Handy–Bessis bounds for the potential −0.5/r + 0.5r³ (four dimensions, ℓ = 3)

A particle in four dimensions has H = p² + V(r), with V = −0.5/r + 0.5r³ and ħ = 2m = 1. Its angular momentum is ℓ = 3. Bound the lowest level of this sector, E₀.

Bounds, including derived ones, are rounded outwards (lower ones down, upper ones up). Widths and widening factors come from the printed numbers.

The reduced radial function u obeys −u″ + Uu = Eu, with U = 15.75r⁻² − 0.5r⁻¹ + 0.5r³, and vanishes at the origin like r^(9/2). The lowest state has no node, so μₜ = ∫rᵗ Gu dr, with G = r^(9/2), are the moments of a positive measure. For a test function Gh, (H − E)Gh = GR with
  R = −h″ − 9r⁻¹h′ + (0.5r³ − 0.5r⁻¹ − E)h.
At E = E₀, ∫GRu dr = 0. Taking h = rᵗ gives
  0.5μₜ₊₃ − Eμₜ − 0.5μₜ₋₁ − t(t + 8)μₜ₋₂ = 0
With μ₀ = 1, in terms of E, μ₁, μ₋₁ and μ₂,
  μ₃ = 2E + μ₋₁
  μ₄ = 1 + 2Eμ₁ + 18μ₋₁
  μ₅ = 40 + μ₁ + 2Eμ₂
  μ₆ = 4E² + 66μ₁ + 2Eμ₋₁ + μ₂

Their Hankel matrix must be positive, also when weighted by r⁻¹. For instance,
  μ₁μ₃ − μ₂² = 2Eμ₁ + μ₁μ₋₁ − μ₂² ≥ 0
  μ₂μ₄ − μ₃² = −4E² + μ₂ − 4Eμ₋₁ + 2Eμ₁μ₂ + 18μ₂μ₋₁ − μ₋₁² ≥ 0
Where that fails, some h has R > 0, which the integral above forbids at E₀. At E = 9.7,
  h = r⁵ − 120r³ + 840r² − 2219r + 2100
  h′ = 5r⁴ − 360r² + 1680r − 2219
  h″ = 20r³ − 720r + 1680
  R = 0.5r⁸ − 60r⁶ + 410.3r⁵ − 1110r⁴ + 2149r³ − 8088r² + 25064.3r − 36060.5 + 18921r⁻¹
R is positive for r > 0, with minimum 3.2 at r ≈ 2.92. As h > 0 too, the local energy E + R/h exceeds E, and E₀ > 9.7 (Barta).
At E = 10.6,
  h = r⁷ + 1000r⁶ − 17000r⁵ + 114800r⁴ − 385000r³ + 632000r² − 371000r − 78920
  h′ = 7r⁶ + 6000r⁵ − 85000r⁴ + 459200r³ − 1155000r² + 1264000r − 371000
  h″ = 42r⁵ + 30000r⁴ − 340000r³ + 1377600r² − 2310000r + 1264000
  R = 0.5r¹⁰ + 500r⁹ − 8500r⁸ + 57389.4r⁷ − 203100.5r⁶ + 495595r⁵ − 1477880r⁴ + 5089140r³ − 12017100r² + 16321600r − 11617948 + 3378460r⁻¹
R is positive for r > 0, with minimum 68 at r ≈ 3.00. Here h changes sign at r ≈ 2.97. Kept only where h < 0, so that hR < 0, the test function is a trial state of energy below E, so E₀ < 10.6.
The table has the best bounds found as more moments are used, each with an exactly checked h. Diagonalization guides the search for E. The interval's width is relative to the first excitation energy in this sector, E₁ − E₀ ≈ 5.61.

moments up to | matrix size | E₀ | width | seconds
r⁴ | 3 | none | — | 0.01
r⁶ | 4 | ≥ 7.4 | — | 0.02
r⁸ | 5 | [9.87, 17.2] | 1.3 | 0.03
r¹⁰ | 6 | [10.08, 10.49] | 0.073 | 0.03
r¹² | 7 | [10.17, 10.272] | 0.018 | 0.04
r¹⁴ | 8 | [10.2509, 10.272] | 0.0038 | 0.05
r¹⁶ | 9 | [10.2529, 10.2557] | 5.0×10⁻⁴ | 0.07
r²⁰ | 11 | [10.254910, 10.25500] | 1.6×10⁻⁵ | 0.1
r²⁴ | 13 | [10.2549259, 10.2549288] | 5.2×10⁻⁷ | 0.2
r²⁸ | 15 | [10.25492660, 10.25492667] | 1.2×10⁻⁸ | 0.3

With moments up to r¹⁰: leaving out the matrix weighted by r⁻¹ widens the interval to [10.08, 10.9], by a factor of 2.0. Any positive factor may multiply both the measure and the test function, which changes the recursion. With moments up to r¹⁰, and factors scaled to the diagonalized state's size:

factor | E₀ | width
exp(−r) | [10.15, 10.33] | 0.032
exp(−3r) | [10.16, 10.280] | 0.021
exp(−7r) | [10.04, 11.7] | 0.30
exp(−0.3r²) | [10.249, 10.269] | 0.0036
exp(−0.7r²) | [10.25486, 10.2561] | 2.2×10⁻⁴
exp(−1.6r²) | [−473.0, 11.2] | 86

With the factor exp(−0.7r²),
  R = −h″ + (2.8r − 9r⁻¹)h′ + (0.5r³ − 1.96r² + 14 − 0.5r⁻¹ − E)h
  0.5μₜ₊₃ − 1.96μₜ₊₂ + [2.8(t + 5) − E]μₜ − 0.5μₜ₋₁ − t(t + 8)μₜ₋₂ = 0
At E = 10.234,
  h = r⁵ − 10r⁴ + 10r³ + 96r² − 100r + 426
  h′ = 5r⁴ − 40r³ + 30r² + 192r − 100
  h″ = 20r³ − 120r² + 60r + 192
  R = 0.5r⁸ − 6.96r⁷ + 24.6r⁶ + 46.166r⁵ − 388.32r⁴ + 470.66r³ + 539.176r² − 1034.6r − 265.684 + 687r⁻¹
R is positive for r > 0, with minimum 0.25 at r ≈ 2.32. Also h > 0, so E₀ > 10.234.
At E = 10.258,
  h = r⁵ + 100r⁴ − 370r³ − 153r² − 380r − 4740
  h′ = 5r⁴ + 400r³ − 1110r² − 306r − 380
  h″ = 20r³ + 1200r² − 2220r − 306
  R = 0.5r⁸ + 48.04r⁷ − 381r⁶ + 666.442r⁵ + 1603.58r⁴ − 6232.74r³ + 3246.074r² + 9800.54r − 14487.08 + 5790r⁻¹
R is positive for r > 0, with minimum 2.6 at r ≈ 1.82. Here h changes sign at r ≈ 4.53, so E₀ < 10.258.

moments up to | E₀ with this factor | width | seconds
r⁴ | none | — | 0.02
r⁶ | [10.08, 10.38] | 0.053 | 0.04
r⁸ | [10.240, 10.2570] | 0.0030 | 0.06
r¹⁰ | [10.25486, 10.2561] | 2.2×10⁻⁴ | 0.07
r¹² | [10.25486, 10.254939] | 1.4×10⁻⁵ | 0.08
r¹⁴ | [10.2549247, 10.2549289] | 7.5×10⁻⁷ | 0.09
r¹⁶ | [10.25492659, 10.25492686] | 4.8×10⁻⁸ | 0.1

Together, these bounds put E₀ in [10.25492660, 10.25492667].

Perturbation theory about the Coulomb potential −27/r, whose lowest state is r^(9/2) exp(−3r), multiplies that state by 1 + h₁ + h₂ + …, with
  h₁ = (424r − 22r² − 8r³ − 3r⁴)/144
  h₂ = (52937290r² − 6506920r³ − 1979145r⁴ − 610344r⁵ + 78120r⁶ + 17280r⁷ + 2835r⁸)/13063680
Its partial sums, of the terms as rounded, compare with the best bounds on E₀ as follows.

order | energy term | sum | (sum − nearer bound)/(E₁ − E₀)
0 and 1 | 211/18 ≈ 11.72 | 11.72 | 0.26
2 | ≈ −3.02 | 8.70 | −0.28
3 | ≈ 3.21 | 11.91 | 0.30
4 | ≈ −5.74 | 6.17 | −0.73
5 | ≈ 41.33 | 47.50 | 6.6
6 | ≈ −542.51 | −495.01 | −90

Let E* be the lowest level for ℓ = 4. With test functions r^(11/2) exp(−0.7r²) h,
  R = −h″ + (2.8r − 11r⁻¹)h′ + (0.5r³ − 1.96r² + 16.8 − 0.5r⁻¹ − E)h
  0.5μₜ₊₃ − 1.96μₜ₊₂ + [2.8(t + 6) − E]μₜ − 0.5μₜ₋₁ − t(t + 10)μₜ₋₂ = 0
  μ₃ = −33.6 + 2E + μ₋₁ + 3.92μ₂
  μ₄ = (−81695 + 4900E − 24500μ₁ + 1250Eμ₁ + 16200μ₋₁ + 9604μ₂)/625
  μ₅ = (−7256110 + 480200E − 2385375μ₁ + 122500Eμ₁ + 1587600μ₋₁ + 241192μ₂ + 31250Eμ₂)/15625
At E = 12.5,
  h = r³ + 300r² − 300r + 2300
  h′ = 3r² + 600r − 300
  h″ = 6r + 600
  R = 0.5r⁶ + 148.04r⁵ − 738r⁴ + 1750.7r³ − 1538.5r² − 2319r + 2840 + 2150r⁻¹
R is positive for r > 0, with minimum 82 at r ≈ 1.95. Also h > 0, so E* > 12.5.
At E = 12.9,
  h = r³ − 4.3r² − 0.4r − 12
  h′ = 3r² − 8.6r − 0.4
  h″ = 6r − 8.6
  R = 0.5r⁶ − 4.11r⁵ + 8.228r⁴ + 7.084r³ − 17.83r² − 39.53r + 56.6 + 10.4r⁻¹
R is positive for r > 0, with minimum 0.15 at r ≈ 1.94. Here h changes sign at r ≈ 4.88, so E* < 12.9.
Moments up to r¹⁶ put E* in [12.79662453, 12.79662479], and E* − E₀ in [2.54169786, 2.54169819].